Testing a bound from the variance for a well with exponential walls

(a) A particle on the line has H = −d²/dx² + V with V = (1/4)e^(−2x) − e^(−x) + (1/4)e^x (ħ²/2m = 1). E₀ is its lowest energy. Put y = e^(−x) > 0, so that y′ = −y and V = y²/4 − y + 1/(4y). The state ψ = φ = y^(4/3) e^(−2y/3) has mean energy η and variance σ². Let C = η − σ. Prove or refute the claim E₀ ≥ C.
(b) A particle on the line has H = −d²/dx² + V with V = e^(−2x) − e^(−x) + (1/4)e^x (ħ²/2m = 1). Put y = e^(−x) > 0, so that y′ = −y and V = y² − y + 1/(4y). The state ψ = φ = y^(3/2) e^(−2y) has mean energy η and variance σ². The rest is as in (a).
(c) A particle on the line has H = −d²/dx² + V with V = 9e^(−2x) − e^(−x) + (1/4)e^x (ħ²/2m = 1). Put y = e^(−x) > 0, so that y′ = −y and V = 9y² − y + 1/(4y). The state ψ = φ = y² e^(−7y) has mean energy η and variance σ². The rest is as in (a).

Bounds are rounded outwards (lower ones down, upper ones up), energy variances are rounded up, and in the proof C is rounded towards E₀. Gaps and percentages come from the rounded numbers as printed.

(a) For ψ = φ = y^(4/3) e^(−2y/3), (H + 16/9)ψ = (−7y²/36 + 13y/9 + 1/(4y))φ. Averaging over the normalized φ², ⟨yⁿ⁺¹⟩/⟨yⁿ⟩ = (3n + 8)/4, so ⟨1/y²⟩ = 8/5, ⟨1/y⟩ = 4/5, ⟨y⟩ = 2, ⟨y²⟩ = 11/2, ⟨y³⟩ = 77/4 and ⟨y⁴⟩ = 1309/16. Then
  (ψ, (H + 16/9)ψ) = ⟨−7y²/36 + 13y/9 + 1/(4y)⟩ = −77/72 + 26/9 + 1/5 = 727/360
  ‖(H + 16/9)ψ‖² = ⟨49y⁴/1296 − 91y³/162 + 169y²/81 − 7y/72 + 13/18 + 1/(16y²)⟩ = 64141/20736 − 7007/648 + 1859/162 − 7/36 + 13/18 + 1/10 = 454433/103680
so η = −16/9 + 727/360 = 29/120 and σ² = 454433/103680 − (727/360)² < 0.305. Exactly, σ² = 17561/57600, so C = 29/120 − √(17561/57600) < −0.310. Some point of the spectrum lies within σ of η, but it need not be the lowest.

For real W(x), integrating ‖ψ′ + Wψ‖² by parts gives H = A†A + U, with A = d/dx + W and U = V + W′ − W². As A†A ≥ 0, E₀ ≥ inf U, and a number lies under U if the difference can be written with no negative term. With W = by + a, U = (1/4 − b²)y² − (2ab + b + 1)y − a² + 1/(4y), and inf U is largest near a = 0.649 and b = −0.500. For W = 2/3 − y/2,
  W′ = y/2 and W² = y²/4 − 2y/3 + 4/9
  U = y/6 − 4/9 + 1/(4y)
  y(U + 2/45) = y²/6 − 2y/5 + 1/4 = (1/6)(y − 6/5)² + 1/100 ≥ 0
so E₀ ≥ −2/45 > −0.045. That exceeds C, so the claim is true here.

Upper bound. The mean energy of any trial state is at least E₀. Take ψ = φ = y e^(−2y/3), so that ψ′/φ = 2y/3 − 1. Averaging over the normalized φ², ⟨yⁿ⁺¹⟩/⟨yⁿ⟩ = 3(n + 2)/4, so ⟨1/y⟩ = 4/3, ⟨y⟩ = 3/2 and ⟨y²⟩ = 27/8. Then
  kinetic = ⟨4y²/9 − 4y/3 + 1⟩ = 3/2 − 2 + 1 = 1/2
  potential = ⟨y²/4 − y + 1/(4y)⟩ = 27/32 − 3/2 + 1/3 = −31/96
and E₀ ≤ 1/2 − 31/96 = 17/96 < 0.178.

So −0.045 ≤ E₀ ≤ 0.178, a gap of 22% of the zero-point energy (1.02). Numerically (uncertified) E₀ ≈ 0.1380. On the same scale the lower bound misses it by 18%, and the upper by 3.9%. C ≈ −0.3105 lies below the numerical E₀ by 44% of that scale. The next level is near 1.84, against η ≈ 0.242.

(b) For ψ = φ = y^(3/2) e^(−2y), (H + 9/4)ψ = (−3y² + 7y + 1/(4y))φ. Averaging over the normalized φ², ⟨yⁿ⁺¹⟩/⟨yⁿ⟩ = (n + 3)/4, so ⟨1/y²⟩ = 8, ⟨1/y⟩ = 2, ⟨y⟩ = 3/4, ⟨y²⟩ = 3/4, ⟨y³⟩ = 15/16 and ⟨y⁴⟩ = 45/32. Then
  (ψ, (H + 9/4)ψ) = ⟨−3y² + 7y + 1/(4y)⟩ = −9/4 + 21/4 + 1/2 = 7/2
  ‖(H + 9/4)ψ‖² = ⟨9y⁴ − 42y³ + 49y² − 3y/2 + 7/2 + 1/(16y²)⟩ = 405/32 − 315/8 + 147/4 − 9/8 + 7/2 + 1/2 = 413/32
so η = −9/4 + 7/2 = 5/4 and σ² = 413/32 − (7/2)² = 21/32. So C = 5/4 − √(21/32) = 5/4 − √42/8 < 0.440.

With W = by + a, U = (1 − b²)y² − (2ab + b + 1)y − a² + 1/(4y), and inf U is largest near a = 0.500 and b = −1.00. For W = 1/2 − y,
  W′ = y and W² = y² − y + 1/4
  U = y − 1/4 + 1/(4y)
  y(U − 3/4) = y² − y + 1/4 = (y − 1/2)² ≥ 0
so E₀ ≥ 3/4 = 0.75. That exceeds C, so the claim is true here.

Upper bound. Take ψ = φ = y^(4/3) e^(−2y), so that ψ′/φ = 2y − 4/3. Averaging over the normalized φ², ⟨yⁿ⁺¹⟩/⟨yⁿ⟩ = (3n + 8)/12, so ⟨1/y⟩ = 12/5, ⟨y⟩ = 2/3 and ⟨y²⟩ = 11/18. Then
  kinetic = ⟨4y² − 16y/3 + 16/9⟩ = 22/9 − 32/9 + 16/9 = 2/3
  potential = ⟨y² − y + 1/(4y)⟩ = 11/18 − 2/3 + 3/5 = 49/90
and E₀ ≤ 2/3 + 49/90 = 109/90 < 1.212.

So 0.750 ≤ E₀ ≤ 1.212, a gap of 46% of the zero-point energy (0.997). Numerically (uncertified) E₀ ≈ 1.1419. On the same scale the lower bound misses it by 39%, and the upper by 7.0%. C ≈ 0.4399 lies below the numerical E₀ by 70% of that scale. The next level is near 3.16, against η ≈ 1.25.

(c) For ψ = φ = y² e^(−7y), (H + 4)ψ = (−40y² + 34y + 1/(4y))φ. Averaging over the normalized φ², ⟨yⁿ⁺¹⟩/⟨yⁿ⟩ = (n + 4)/14, so ⟨1/y²⟩ = 98/3, ⟨1/y⟩ = 14/3, ⟨y⟩ = 2/7, ⟨y²⟩ = 5/49, ⟨y³⟩ = 15/343 and ⟨y⁴⟩ = 15/686. Then
  (ψ, (H + 4)ψ) = ⟨−40y² + 34y + 1/(4y)⟩ = −200/49 + 68/7 + 7/6 = 1999/294
  ‖(H + 4)ψ‖² = ⟨1600y⁴ − 2720y³ + 1156y² − 20y + 17 + 1/(16y²)⟩ = 12000/343 − 40800/343 + 5780/49 − 40/7 + 17 + 49/24 = 389551/8232
so η = −4 + 1999/294 = 823/294 and σ² = 389551/8232 − (1999/294)² < 1.1. Exactly, σ² = 188569/172872, so C = 823/294 − √(188569/172872) < 1.76.

With W = by + a, U = (9 − b²)y² − (2ab + b + 1)y − a² + 1/(4y), and inf U is largest near a = 0.626 and b = −3.00. For W = 1/2 − 3y,
  W′ = 3y and W² = 9y² − 3y + 1/4
  U = 5y − 1/4 + 1/(4y)
  y(U − 39/20) = 5y² − 11y/5 + 1/4 = 5(y − 11/50)² + 1/125 ≥ 0
so E₀ ≥ 39/20 = 1.95. That exceeds C, so the claim is true here.

Upper bound. Take ψ = φ = y^(3/2) e^(−11y/2), so that ψ′/φ = 11y/2 − 3/2. Averaging over the normalized φ², ⟨yⁿ⁺¹⟩/⟨yⁿ⟩ = (n + 3)/11, so ⟨1/y⟩ = 11/2, ⟨y⟩ = 3/11 and ⟨y²⟩ = 12/121. Then
  kinetic = ⟨121y²/4 − 33y/2 + 9/4⟩ = 3 − 9/2 + 9/4 = 3/4
  potential = ⟨9y² − y + 1/(4y)⟩ = 108/121 − 3/11 + 11/8 = 1931/968
and E₀ ≤ 3/4 + 1931/968 = 2657/968 < 2.75.

So 1.95 ≤ E₀ ≤ 2.75, a gap of 59% of the zero-point energy (1.35). Numerically (uncertified) E₀ ≈ 2.663. On the same scale the lower bound misses it by 53%, and the upper by 6.4%. C ≈ 1.755 lies below the numerical E₀ by 67% of that scale. The next level is near 5.48, against η ≈ 2.80.